# Aronszajn's intermediate Hamiltonians, which keep a few squares of a positive perturbation: 5 electrons in 4 orbitals of the radical C[Si](F)Cl

The radical CH₃ClFSi (SMILES C[Si](F)Cl). Bond lengths in Å: C–Si 1.90. We keep 5 electrons in 4 localized ROHF/6-31G orbitals of the doublet, and freeze the other 44. Filled in the mean field: 1 = σ(C–Si), 2 = p(Cl). Half filled: 3 = sp(Si). Empty: 4 = σ*(C–Si). The exchange integrals (pq|pq) listed below are rounded up, to keep the repulsion positive.

H = Σ h_pq E_pq + ½ Σ (pq|rs) (E_pq E_rs − δ_qr E_ps), where E_pq = a†_p↑ a_q↑ + a†_p↓ a_q↓. It is defined by these rounded integrals, in units of 5 millihartree, with h_pq = h_qp and (pq|rs) = (qp|rs) = (rs|pq). Any others are zero.
h11 = −384, h22 = −323, h33 = −286, h44 = −239, h12 = −4, h13 = −1, h14 = 9, h23 = −1, h24 = 1, h34 = 10
(11|11) = 112, (11|22) = 39, (11|33) = 63, (11|44) = 94, (22|22) = 103, (22|33) = 45, (22|44) = 43, (33|33) = 82, (33|44) = 62, (44|44) = 87
(12|12) = 1, (13|13) = 8, (14|14) = 20, (23|23) = 1, (24|24) = 2, (34|34) = 7
(11|12) = −1, (11|13) = −9, (11|14) = 8, (11|23) = 1, (11|24) = −3, (11|34) = −11, (22|12) = 1, (22|13) = 1, (22|14) = −5, (22|23) = 1, (22|24) = 5, (22|34) = 3, (33|13) = 8, (33|14) = −6, (33|23) = −1, (33|24) = −2, (33|34) = 3, (44|12) = −1, (44|13) = −8, (44|14) = 7, (44|24) = −3, (44|34) = −7
(12|13) = 1, (12|14) = −1, (13|14) = −7, (13|34) = 2, (14|24) = −1, (14|34) = −6, (23|34) = −1

Proved bounds are rounded outwards, and the gaps between them come from the printed numbers. Means, estimates and other approximate numbers below are rounded one at a time, so a list of them can miss its exact total in the last digit, and one that shows as zero may just be small.

Let E be the lowest energy of 5 electrons in a doublet. The plan is to write H = B + V, where B's spectrum is known and V is positive, and then to keep just enough of V. We use the whole space to decide what to keep. But the proof needs V's action on only a few states, so it also works when there are infinitely many, provided that B has only finitely many levels, and no continuum, below E. Write n1 = E_11, T12 = E_12 + E_21 and so on.

## A trial state

H is small enough to diagonalize numerically, so we use the ground state and its energy to choose a short trial state, allowing up to nine configurations and 30 determinants in all. For an upper bound, mix these configurations, where |22↑0⟩ means a†_1↑ a†_1↓ a†_2↑ a†_2↓ a†_3↑ acting on the vacuum, and so on:
φ1 = |22↑0⟩
φ2 = |02↑2⟩
φ3 = |022↑⟩
φ4 = |↑202⟩
φ5 = |↑2↑↓⟩ − 2|↑2↓↑⟩ + |↓2↑↑⟩
The determinant |22↑0⟩ has the energy −2·384 − 2·323 − 286 + 112 + 103 + 4·39 + 2·63 + 2·45 − 2·1 − 8 − 1 = −1124. By the Slater–Condon rules, the lower triangle of ⟨φi|H + 1124|φj⟩ is
φ1: 0
φ2: 20, 278
φ3: 7, −12, 231
φ4: 6, −9, −2, 219
φ5: −6, 6, −21, −6, 771
Take ψ = 100 φ1 − 7 φ2 − 3 φ3 − 3 φ4 + φ5. Then ⟨ψ|H + 1124|ψ⟩ = −19397 and ⟨ψ|ψ⟩ = 10073, so E ≤ −1124 − 19397/10073 ≤ −1125.92.

## Choosing the solvable part

Taking V to be the whole repulsion would leave a lowest energy of about −1703, which is far too low. So put only the repulsion of the density's fluctuation into V. That is ½ Σ (pq|rs) δE_pq δE_rs, with each δE measured from its mean in φ1, and an exact Cholesky factorization shows that it is a sum of squares. What it leaves of H is
−843 − 89.5 n1 − 47.5 n2 − 37 n3 + 39 n4 − 3.5 T12 − 5.5 T13 + 0.5 T14 + 1.5 T23 + 3 T24 + 2.5 T34
Squaring a_p ± a_q and its adjoint bounds each ±T_pq by n_p + n_q, by 4 − n_p − n_q, and so by 2. Use the first if φ1 has fewer than two electrons in p and q, the second if it has more, and otherwise 2. Putting those squares into V too leaves
B = −892 − 80.5 n1 − 42.5 n2 − 32.5 n3 + 36.5 n4

From here on, measure energies from −1124, so that the upper bound from ψ is −1.92. With the occupations written in a row, the lowest of B's 20 doublet levels are
−46.5 for 2210, −36.5 for 2120, 1.5 for 1220, 22.5 for 2201, 32.5 for 2111 (two states)
Each square that we keep will have rank one, so adding it to B can lift only one level past a given energy. So a tight bound needs a square for each level of B below E. If no level lies between E and the energy of ψ, that is two squares.

## Keeping one square

Since V = H − B is positive, the Cauchy–Schwarz inequality gives V ≥ V|ψ⟩⟨ψ|V/⟨ψ|V|ψ⟩. More generally, for several states u,
V ≥ Σ V|u_j⟩ (S⁻¹)_jk ⟨u_k|V, with S_jk = ⟨u_j|V|u_k⟩,
because the difference is (1 − R)† V (1 − R), for R = Σ |u_j⟩ (S⁻¹)_jk ⟨u_k|V. Call B plus the right-hand side H′. It acts on each u just as H does, so it is best to start with a good trial state.
For the normalized ψ, V has a mean of about 43.1, and Vψ has a length of about 47.2, with 89% of its weight on 2210 and 9.2% on 0212, leaving out any smaller parts.

The lowest levels of H′ are now about −36.50, −2.14 and 1.52. In its lowest state, the part of V that has been left out has a mean of about 93.50.

## The second square

Let w be the lowest state of H′, normalized, and V′ the part of V that is left out. Adding a state χ to the u raises the energy of w by ⟨χ|V′|w⟩²/⟨χ|V′|χ⟩, but the lowest level can't rise past the present second one. For each new square, we evaluate that formula for every configuration of up to six determinants that the u don't already span. The leading candidates are those in the top three, either by that formula or by their weight in w. Here are the leading candidates out of 20 configurations, with computed values.

|22↑0⟩: weight 0.000 in w, raises its energy by 0.00, new lowest level −36.50
|220↑⟩: weight 0.000 in w, raises its energy by 0.01, new lowest level −36.49
|2↑20⟩: weight 1.000 in w, raises its energy by 93.50, new lowest level −2.15
2|↑↑↓2⟩ − |↑↓↑2⟩ − |↓↑↑2⟩: weight 0.000 in w, raises its energy by 0.49, new lowest level −36.20
|0↑22⟩: weight 0.000 in w, raises its energy by 3.09, new lowest level −34.54

Take χ1 = |2↑20⟩. For the normalized χ1, V has a mean of about 93.5, and Vχ1 has a length of about 96.7, with 94% of its weight on 2120 and 4.3% on 0122, leaving out any smaller parts.

The lowest levels of H′ are now about −2.15, 1.40 and 22.56. In its lowest state, the part of V that has been left out has a mean of about 0.96.
The lowest level is now within about 12% of the upper bound, which is our rule for stopping.

## Proving the bound

Completing squares in two different orders shows that the number of levels of H′ below L is the number of levels of B below L, less the number of negative eigenvalues of the Weinstein–Aronszajn matrix
W_jk = S_jk + ⟨u_j|V (B − L)⁻¹ V|u_k⟩.
Take L = −2.15, which has two levels of B below it. With the states as written, and not normalized, the lower triangle of W is about
ψ: −59.9
χ1: 43.9, −152
Gaussian elimination in exact arithmetic, on the unrounded matrix, gives pivots of about −60 and −120, of which two are negative. So H′ has no level below L, and E ≥ −1124 − 2.15 = −1126.15.

## Result

So −1126.15 ≤ E ≤ −1125.92 is proved for this Hamiltonian. The window is 0.23 wide (about 1.1 millihartree), against the 1.92 by which the upper bound lies below the mean-field determinant. Diagonalizing in floating point gives E ≈ −1125.99, which isn't part of the proof.

# The same method for 5 electrons in 5 orbitals of Co(CO)(SH)⁻

Co(CO)(SH)⁻, linear at the metal. Bond lengths in Å: C–O 1.15. We keep 5 electrons in 5 localized ROHF/def2-SVP orbitals of the doublet, and freeze the other 54. Filled in the mean field: 1 = σ(C–O), 2 = π(C–O). Half filled: 3 = π*(C–O). Empty: 4 = σ*(C–O), 5 = outer p(O). Outer orbitals lie beyond the valence shells. The exchange integrals (pq|pq) listed below are rounded up, to keep the repulsion positive.

H = Σ h_pq E_pq + ½ Σ (pq|rs) (E_pq E_rs − δ_qr E_ps), where E_pq = a†_p↑ a_q↑ + a†_p↓ a_q↓. It is defined by these rounded integrals, in units of 10 millihartree, with h_pq = h_qp and (pq|rs) = (qp|rs) = (rs|pq). Any others are zero.
h11 = −380, h22 = −269, h33 = −168, h44 = −182, h55 = −112, h14 = 29, h23 = 24, h25 = 45, h35 = −32
(11|11) = 94, (11|22) = 68, (11|33) = 46, (11|44) = 77, (11|55) = 57, (22|22) = 65, (22|33) = 42, (22|44) = 60, (22|55) = 57, (33|33) = 41, (33|44) = 46, (33|55) = 37, (44|44) = 71, (44|55) = 52, (55|55) = 55
(12|12) = 10, (13|13) = 2, (14|14) = 17, (15|15) = 3, (23|23) = 10, (24|24) = 4, (25|25) = 12, (34|34) = 3, (35|35) = 5, (45|45) = 4
(11|14) = −11, (11|23) = −8, (11|25) = −15, (11|35) = 10, (22|14) = −10, (22|23) = −11, (22|25) = −14, (22|35) = 10, (33|14) = 1, (33|23) = 2, (33|25) = −6, (33|35) = 2, (44|14) = −6, (44|23) = −4, (44|25) = −13, (44|35) = 7, (55|14) = −11, (55|23) = −12, (55|25) = −12, (55|35) = 9
(12|13) = −1, (12|15) = −3, (12|24) = −2, (12|34) = 4, (12|45) = 5, (13|15) = 1, (13|24) = 2, (13|45) = −1, (14|23) = 9, (14|25) = 8, (14|35) = −5, (15|24) = 2, (15|34) = −1, (15|45) = −2, (23|25) = 6, (23|35) = −5, (24|45) = −2, (25|35) = −6, (34|45) = 2

Let E be the lowest energy of 5 electrons in a doublet.

## A trial state

H is small enough to diagonalize numerically, so we use the ground state and its energy to choose a short trial state, allowing up to nine configurations and 30 determinants in all. For an upper bound, mix these configurations, where |↑↓2↑0⟩ means a†_1↑ a†_2↓ a†_3↑ a†_3↓ a†_4↑ acting on the vacuum, and so on:
φ1 = |22↑00⟩
φ2 = |02↑20⟩
φ3 = |↑↑↑↓↓⟩ + |↑↓↑↑↓⟩ − 2|↑↓↑↓↑⟩ − 2|↓↑↑↑↓⟩ + |↓↑↑↓↑⟩ + |↓↓↑↑↑⟩
φ4 = |20↑02⟩
φ5 = |↑↑2↓0⟩ + |↑↓2↑0⟩ − 2|↓↑2↑0⟩
φ6 = |2↑↑0↓⟩ − 2|2↑↓0↑⟩ + |2↓↑0↑⟩
φ7 = |2020↑⟩
φ8 = |2↑002⟩
φ9 = |↑20↑↓⟩ − 2|↑20↓↑⟩ + |↓20↑↑⟩
The determinant |22↑00⟩ has the energy −2·380 − 2·269 − 168 + 94 + 65 + 4·68 + 2·46 + 2·42 − 2·10 − 2 − 10 = −891. By the Slater–Condon rules, the lower triangle of ⟨φi|H + 891|φj⟩ is
φ1: 0
φ2: 17, 352
φ3: −48, −18, 3918
φ4: 12, 0, −18, 269
φ5: 27, 15, 0, 0, 1395
φ6: 15, 0, 0, −15, 39, 807
φ7: −6, 0, 15, 2, −9, −15, 178
φ8: 6, 0, −12, −9, 0, 18, 5, 237
φ9: 15, 12, 3, 0, 15, 57, 0, 9, 1689
Take ψ = 500 φ1 − 23 φ2 + 6 φ3 − 23 φ4 − 9 φ5 − 8 φ6 + 16 φ7 − 13 φ8 − 4 φ9. Then ⟨ψ|H + 891|ψ⟩ = −775191 and ⟨ψ|ψ⟩ = 252881, so E ≤ −891 − 775191/252881 ≤ −894.06.

## Choosing the solvable part

Taking V to be the whole repulsion would leave a lowest energy of about −1525, which is far too low. So put only the repulsion of the density's fluctuation into V. That is ½ Σ (pq|rs) δE_pq δE_rs, with each δE measured from its mean in φ1, and an exact Cholesky factorization shows that it is a sum of squares. What it leaves of H is
−786.5 − 73 n1 − 11.5 n2 + 18.5 n3 + 88.5 n4 + 113.5 n5 − 1.5 T14 − 4 T23 − T25
Squaring a_p ± a_q and its adjoint bounds each ±T_pq by n_p + n_q, by 4 − n_p − n_q, and so by 2. Use the first if φ1 has fewer than two electrons in p and q, the second if it has more, and otherwise 2. Putting those squares into V too leaves
B = −807.5 − 73 n1 − 7.5 n2 + 22.5 n3 + 88.5 n4 + 113.5 n5

From here on, measure energies from −891, so that the upper bound from ψ is −3.06. With the occupations written in a row, the lowest of B's 75 doublet levels are
−55 for 22100, −25 for 21200, 11 for 22010, 36 for 22001, 40.5 for 12200
Each square that we keep will have rank one, so adding it to B can lift only one level past a given energy. So a tight bound needs a square for each level of B below E. If no level lies between E and the energy of ψ, that is two squares.

## Keeping one square

For the normalized ψ, V has a mean of about 49.3, and Vψ has a length of about 55.7, with 86% of its weight on 22100, 5.0% on 02120, 2.7% on 11111 and 2.3% on 20102, leaving out any smaller parts.

The lowest levels of H′ are now about −25.01, −3.28 and 11.00. In its lowest state, the part of V that has been left out has a mean of about 65.94.

## The second square

Here are the leading candidates out of 73 configurations, with computed values.

|22↑00⟩: weight 0.001 in w, raises its energy by 0.62, new lowest level −24.62
|2↑200⟩: weight 0.999 in w, raises its energy by 65.94, new lowest level −3.32
2|↑↑2↓0⟩ − |↑↓2↑0⟩ − |↓↑2↑0⟩: weight 0.000 in w, raises its energy by 1.77, new lowest level −23.91
|02↑20⟩: weight 0.000 in w, raises its energy by 0.00, new lowest level −25.01
|0↑220⟩: weight 0.000 in w, raises its energy by 2.78, new lowest level −23.01

Take χ1 = |2↑200⟩. For the normalized χ1, V has a mean of about 66.0, and Vχ1 has a length of about 74.3, with 79% of its weight on 21200, 5.2% on 01220, 4.5% on 11210 and 2.2% on 12110, leaving out any smaller parts.

The lowest levels of H′ are now about −3.32, 11.00 and 29.26. In its lowest state, the part of V that has been left out has a mean of about 0.13.
The lowest level is now within about 12% of the upper bound, which is our rule for stopping.

## Proving the bound

Take L = −3.33, which has two levels of B below it. With the states as written, and not normalized, the lower triangle of W is about
ψ: −12372
χ1: −1131, −127
Gaussian elimination in exact arithmetic, on the unrounded matrix, gives pivots of about −12372 and −23, of which two are negative. So H′ has no level below L, and E ≥ −891 − 3.33 = −894.33.

## Result

So −894.33 ≤ E ≤ −894.06 is proved for this Hamiltonian. The window is 0.27 wide (about 2.7 millihartree), against the 3.06 by which the upper bound lies below the mean-field determinant. Diagonalizing in floating point gives E ≈ −894.24, which isn't part of the proof.